Lattice gas on the square-octagon lattice, with a hard core, V₂, V₃ and V₄

The infinite square-octagon lattice consists of the integer points (x, y) with exactly one coordinate divisible by 3, with metric R² = x² + y². Each site has an occupation n = 0 or 1, and H = Σ V nᵢnⱼ, counting each pair once, with couplings labelled by symmetry class. No two particles may form a pair of class 1.

class | R² | example | pairs per site
1 | 1 | (1,0) to (2,0) | 1/2
2 | 2 | (1,0) to (0,1) | 1
3 | 4 | (−1,0) to (1,0) | 1/2
4 | 5 | (2,0) to (0,1) | 2

Bound the least energy per site E₀ at each density θ from 0 to close packing, for (V₂, V₃, V₄) = (5, 2, 1), (4, 1, 2), (8, 3, 9) and (6, −4, 5).

With spatial averages θ = ⟨n⟩ and P = ⟨nᵢnⱼ⟩, the energy per site is E = V₂P₂ + (1/2)V₃P₃ + 2V₄P₄. An inequality that holds in every state of a small cluster can be averaged over all the cluster's symmetry images. That makes it a linear constraint on these moments in any configuration, periodic or not. Below, a, b, c, … are the values on a cluster's sites, in order, and brackets give the classes of their pairs. Coexisting domains of two structures attain the chord between their points (θ, E). Kanamori's method proves a chord to be E₀ by writing E minus the chord as a sum of nonnegative terms.

For (5, 2, 1), E = 5P₂ + P₃ + 2P₄. A search of periodic cells suggests these structures, with moments (θ, P₂, P₃, P₄):
I: the empty lattice; (0, 0, 0, 0); E = 0
II: particles only where x ≡ 2 mod 3 (4-site cell); (1/4, 0, 0, 0); E = 0
III: particles only where 2x + 3y ≡ 0, 4 mod 6 (8-site cell); (3/8, 0, 1/4, 1/8); E = 1/2
IV: particles only where 3x + y ≡ 0, 1, 5 mod 6 (8-site cell); (1/2, 0, 1/2, 1/2); E = 3/2

Chord I–II is exact, as E = 5P₂ + P₃ + 2P₄ ≥ 0.
On the 4-site cluster a (0,−1), b (1,0), c (2,0), d (0,1) [bc excluded; ab, bd in class 2; ad in 3; ac, cd in 4], the integer N = a+b+c+d has ⟨N⟩ = 4θ and ⟨N²⟩ = 4θ + 4P₂ + 2P₃ + 4P₄, so (N−1)(N−2) ≥ 0 gives L₁ = 1 − 4θ + 2P₂ + P₃ + 2P₄ ≥ 0.
Chord II–III is exact, as E − (4θ − 1) = L₁ + 3P₂ ≥ 0.
On the triangle a (1,0), b (2,0), c (0,1) [ab excluded; ac in 2; bc in 4], (a+b+c−1)(a+b+c−2) ≥ 0 gives L₂ = 1 − 3θ + P₂ + P₄ ≥ 0.
On the square a (0,−1), b (−1,0), c (1,0), d (0,1) [ab, ac, bd, cd in 2; ad, bc in 3], N = a+b+c+d has ⟨N⟩ = 4θ and ⟨N²⟩ = 4θ + 8P₂ + 4P₃, so (N−1)(N−2) ≥ 0 gives L₃ = 1 − 4θ + 4P₂ + 2P₃ ≥ 0.
Chord III–IV is exact, as E − (8θ − 5/2) = 2L₂ + (1/2)L₃ + P₂ ≥ 0.
On (1,0), (2,0) [excluded], L₄ = ⟨(1−a)(1−b)⟩ = 1 − 2θ ≥ 0.
Also 1/2 − θ = (1/2)L₄, so IV is close-packed.

So at chemical potential μ the ground state has θ = 1/4 for 0 < μ < 4 and θ = 3/8 for 4 < μ < 8. A linear program at fixed θ also bounds E₀, starting from the range that the one-site moment leaves each term alone (Fréchet's inequalities). The table gives its bound at the θ of II, III and IV as larger clusters are admitted, and the worst gap there, relative to |E| = 3/2 of IV.

θ | 1/4 | 3/8 | 1/2 | gap
each term alone (Fréchet) | 0 | 0 | 0 | 100%
plus L on ≤ 2 sites | 0 | 0 | 0 | 100%
plus L on ≤ 3 sites | 0 | 1/4 | 1 | 33%
plus L on ≤ 4 sites | 0 | 1/2 | 3/2 | 0

For (4, 1, 2), E = 4P₂ + (1/2)P₃ + 4P₄. The candidates are:
I: θ = 0, E = 0
II: θ = 1/4, E = 0
III: θ = 3/8, E = 5/8
V: particles only where x + y ≡ 2 mod 3 (4-site cell); (1/2, 1/4, 0, 1/4); E = 2

Chord I–II is exact, as E = 4P₂ + (1/2)P₃ + 4P₄ ≥ 0.
On a (1,0), b (2,0), c (0,1), d (3,1), e (0,2), f (1,3), add these lines, whose means follow the arrows:
  −(a + b + c + e) → −4θ
  ac + bd + ef → 3P₂
  ad + ae + bc + cf → 4P₄
  be − df → 0, in a further class 5, with R² = 8
Over 36 allowed states the least sum is −1, so L₅ = 1 − 4θ + 3P₂ + 4P₄ ≥ 0.
Chord II–III is exact, as E − (5θ − 5/4) = (1/2)L₁ + (3/4)L₅ + (3/4)P₂ ≥ 0.
Chord III–V is exact, as E − (11θ − 7/2) = (1/2)L₁ + 3L₂ ≥ 0.
So θ = 1/4 for 0 < μ < 5 and θ = 3/8 for 5 < μ < 11. At θ = 1/2 the linear program's bound, with Fréchet's inequalities always kept, drops from 2 to 5/4 without L₂. No other single L matters there.

For (8, 3, 9), E = 8P₂ + (3/2)P₃ + 18P₄. The candidates are:
I: θ = 0, E = 0
II: θ = 1/4, E = 0
VI: particles only where x − y ≡ 1, 5 mod 9 (12-site cell); (1/3, 1/6, 0, 0); E = 4/3
VII: particles only at (−1,−3), (1,−3), (5,−3), (−3,−2), (3,−1), (−1,0), (1,0), (4,0), (0,1), (−3,2), (3,2), (−2,3), (2,3), (−3,4), (3,4), (0,5), with periods (9,0), (0,9) (36-site cell); (4/9, 5/18, 2/9, 1/18); E = 32/9
VIII: particles only where x + y ≡ 0 mod 2 (8-site cell); (1/2, 1/2, 1/2, 0); E = 19/4

Chord I–II is exact, as E = 8P₂ + (3/2)P₃ + 18P₄ ≥ 0.
On a (1,0), b (2,0), c (0,1), d (3,1), e (0,2), f (3,2), g (1,3), k (2,3), add:
  −(a + b + c + d + e + f + g + k) → −8θ
  ac + bd + eg + fk → 4P₂
  ad + ae + bc + bf + cg + dk + ek + fg → 8P₄
Over 81 allowed states the least sum is −2, so L₆ = 1 − 4θ + 2P₂ + 4P₄ ≥ 0.
Chord II–VI is exact, as E − (16θ − 4) = (3/2)L₁ + (5/2)L₆ + 5P₄ ≥ 0.
On (−1,0), (1,0), (0,2) [ab in 3; ac, bc in 4], (a+b+c−1)(a+b+c−2) ≥ 0 gives L₇ = 1 − 3θ + P₃ + 2P₄ ≥ 0.
On a (0,−1), b (−2,0), c (−1,0), d (1,0), e (2,0), f (0,1), add:
  −2(b + c + d + e) − 3(a + f) → −14θ
  ac + ad + cf + df → 4P₂
  2af + cd → 3P₃
  2(ab + ae + bf + ef) → 8P₄
Over 36 allowed states the least sum is −4, so L₈ = 4 − 14θ + 4P₂ + 3P₃ + 8P₄ ≥ 0.
Chord VI–VII is exact, as E − (20θ − 16/3) = (11/3)L₆ + L₇ + (1/6)L₈ ≥ 0.
Chord VII–VIII is exact, as E − ((43/2)θ − 6) = L₂ + (7/2)L₆ + (3/2)L₇ ≥ 0.
So θ = 1/4 for 0 < μ < 16, θ = 1/3 for 16 < μ < 20 and θ = 4/9 for 20 < μ < 43/2. At θ = 1/2 the linear program's bound drops from 19/4 to 14/3 without L₂ and 9/2 without L₇. No other single L matters there.

For (6, −4, 5), E = 6P₂ − 2P₃ + 10P₄. The candidates are:
I: θ = 0, E = 0
IX: particles only where 3x + y ≡ 0 mod 6 (8-site cell); (1/4, 0, 1/4, 0); E = −1/2
X: particles only at (0,−1), (3,−1), (0,1), (3,1), (−1,3), (1,3), with periods (6,0), (0,6) (16-site cell); (3/8, 0, 3/8, 1/8); E = 1/2
VIII: θ = 1/2, E = 2

On (−1,0), (1,0) [in class 3], L₉ = ⟨a(1−b)⟩ = θ − P₃ ≥ 0.
Chord I–IX is exact, as E + 2θ = 2L₉ + 6P₂ + 10P₄ ≥ 0.
Chord IX–X is exact, as E − (8θ − 5/2) = (5/2)L₆ + 2L₉ + P₂ ≥ 0.
Chord X–VIII is exact, as E − (12θ − 4) = 2L₂ + 2L₆ + 2L₉ ≥ 0.
So θ = 1/4 for −2 < μ < 8 and θ = 3/8 for 8 < μ < 12. At θ = 1/2 the linear program's bound drops from 2 to 3/2 without L₂. No other single L matters there.

The searches whose results were kept took 0.9 s.